Charge transfer with three strictly correlated electrons on 8 sites of a honeycomb lattice

A finite lattice model has three electrons, at most one per site. Along two unit vectors at 60°, the sites are A (3,0), B (1,1), C (2,1), D (0,2), E (2,2), F (3,2), G (0,3), H (3,3):

      A
   B C
  D   E F
   G     H

The Coulomb pair energy 36/r is rounded to w = 36, 21, 18, 14, 12, 10, 10 at squared distances r² = 1, 3, 4, 7, 9, 12, 13. For 0 ≤ x ≤ 0.6 the mean occupations are ρ = A 0.3, B 0.6 − x, C x, D 0.5, E 0.5, F 0.3, G 0.7 − x, H 0.1 + x. A plan is a mixture of configurations (lists of occupied sites) with these means, and V(x) is the least mean repulsion of any plan.

The pair energies are
   B  C  D  E  F  G  H
A 21 36 14 21 18 12 12
B    36 36 21 14 21 10
C       21 36 21 18 14
D          18 12 36 10
E             36 21 21
F                14 36
G                   12

Lower bounds. For a potential u on the sites, let c be the least of repulsion minus summed u over the 56 configurations. Averaging over a plan gives V(x) ≥ c + Σ u_i ρ_i(x), a line of slope u_C + u_H − u_B − u_G. Each u below is optimal at the stated x, and a configuration that attains c is in brackets.
1. At x = 0, u = (7, 29, 19, 41, 20, 6, 29, 0) has c = 53 − 68 = −15 (ADE) and Σuρ = 72.1 − 39x, so V ≥ 57.1 − 39x.
2. At x = 0.6, u = (6, 4, 23, 1, 27, 11, 0, 2) has c = 53 − 34 = 19 (ADE) and Σuρ = 21.7 + 21x, so V ≥ 40.7 + 21x.
3. Lines 1 and 2 cross at x ≈ 0.27, where u = (4, 15, 19, 12, 23, 9, 11, 0) has c = 53 − 39 = 14 (ADE) and Σuρ = 38.1 − 7x, so V ≥ 52.1 − 7x.
4. Lines 1 and 3 cross at x ≈ 0.16, where u = (4, 15, 16, 27, 20, 6, 26, 0) has c = 53 − 51 = 2 (ADE) and Σuρ = 53.7 − 25x, so V ≥ 55.7 − 25x.
5. Lines 2 and 3 cross at x ≈ 0.41, where u = (6, 4, 16, 1, 20, 11, 0, 2) has c = 53 − 27 = 26 (ADE) and Σuρ = 18.2 + 14x, so V ≥ 44.2 + 14x.
6. Lines 3 and 5 cross at x ≈ 0.38, where u = (4, 10, 14, 7, 18, 9, 6, 0) has c = 53 − 29 = 24 (ADE) and Σuρ = 26.6 − 2x, so V ≥ 50.6 − 2x.

Upper bounds. At both ends, and wherever the highest line changes, a plan attains it:
x = 0: 0.3 BFG + 0.2 ADE + 0.1 ADG + 0.1 BDE + 0.1 BEG + 0.1 BGH + 0.1 DEG costs 0.3·49 + 0.2·53 + 0.1·62 + 0.1·75 + 0.1·63 + 0.1·43 + 0.1·75 = 57.1.
Lines 1 and 4, x = 1.4/14 = 0.1: 0.3 ADE + 0.3 BFG + 0.1 BEG + 0.1 BGH + 0.1 CDH + 0.1 DEG costs 0.3·53 + 0.3·49 + 0.1·63 + 0.1·43 + 0.1·45 + 0.1·75 = 53.2.
Lines 4 and 3, x = 3.6/18 = 0.2: 0.3 ADE + 0.3 BFG + 0.1 BEG + 0.1 CDH + 0.1 CGH + 0.1 DEH costs 0.3·53 + 0.3·49 + 0.1·63 + 0.1·45 + 0.1·44 + 0.1·49 = 50.7.
Lines 3 and 6, x = 1.5/5 = 0.3: 0.3 ADE + 0.2 BFG + 0.1 BEH + 0.1 CDH + 0.1 CFG + 0.1 CGH + 0.1 DEH costs 0.3·53 + 0.2·49 + 0.1·52 + 0.1·45 + 0.1·53 + 0.1·44 + 0.1·49 = 50.
Lines 6 and 5, x = 6.4/16 = 0.4: 0.2 ADE + 0.2 BEH + 0.2 CFG + 0.1 ADF + 0.1 CDH + 0.1 CGH + 0.1 DEH costs 0.2·53 + 0.2·52 + 0.2·53 + 0.1·44 + 0.1·45 + 0.1·44 + 0.1·49 = 49.8.
Lines 5 and 2, x = 3.5/7 = 0.5: 0.2 AEH + 0.2 CDH + 0.2 CFG + 0.1 ADE + 0.1 BEH + 0.1 CDF + 0.1 DEH costs 0.2·54 + 0.2·45 + 0.2·53 + 0.1·53 + 0.1·52 + 0.1·54 + 0.1·49 = 51.2.
x = 0.6: 0.3 AEH + 0.2 CDF + 0.2 CDH + 0.1 CEH + 0.1 CFG + 0.1 DEH costs 0.3·54 + 0.2·54 + 0.2·45 + 0.1·71 + 0.1·53 + 0.1·49 = 53.3.
Mixing neighbouring plans attains it in between, so V is exact throughout. Its greatest sag below its end-to-end chord is 5.2, and relative to that the largest gap was 72% with 2 lines, 15% with 3, 13% with 4 and 7.3% with 5.

At a kink two potentials are optimal, so their difference stops a combination of counts n from fluctuating:
x | slope | in every optimal plan
0.1 | −39 → −25 | 3n(EFH) − 11n(BD) = −8
0.2 | −25 → −7 | n(CEF) − 5n(DG) = −4
0.3 | −7 → −2 | n(AFH) = 1
0.4 | −2 → 14 | n(BDG) = 1
0.5 | 14 → 21 | n(CE) = 1
For any bias b between −25 and −7, V(x) − bx is least at x = 0.2.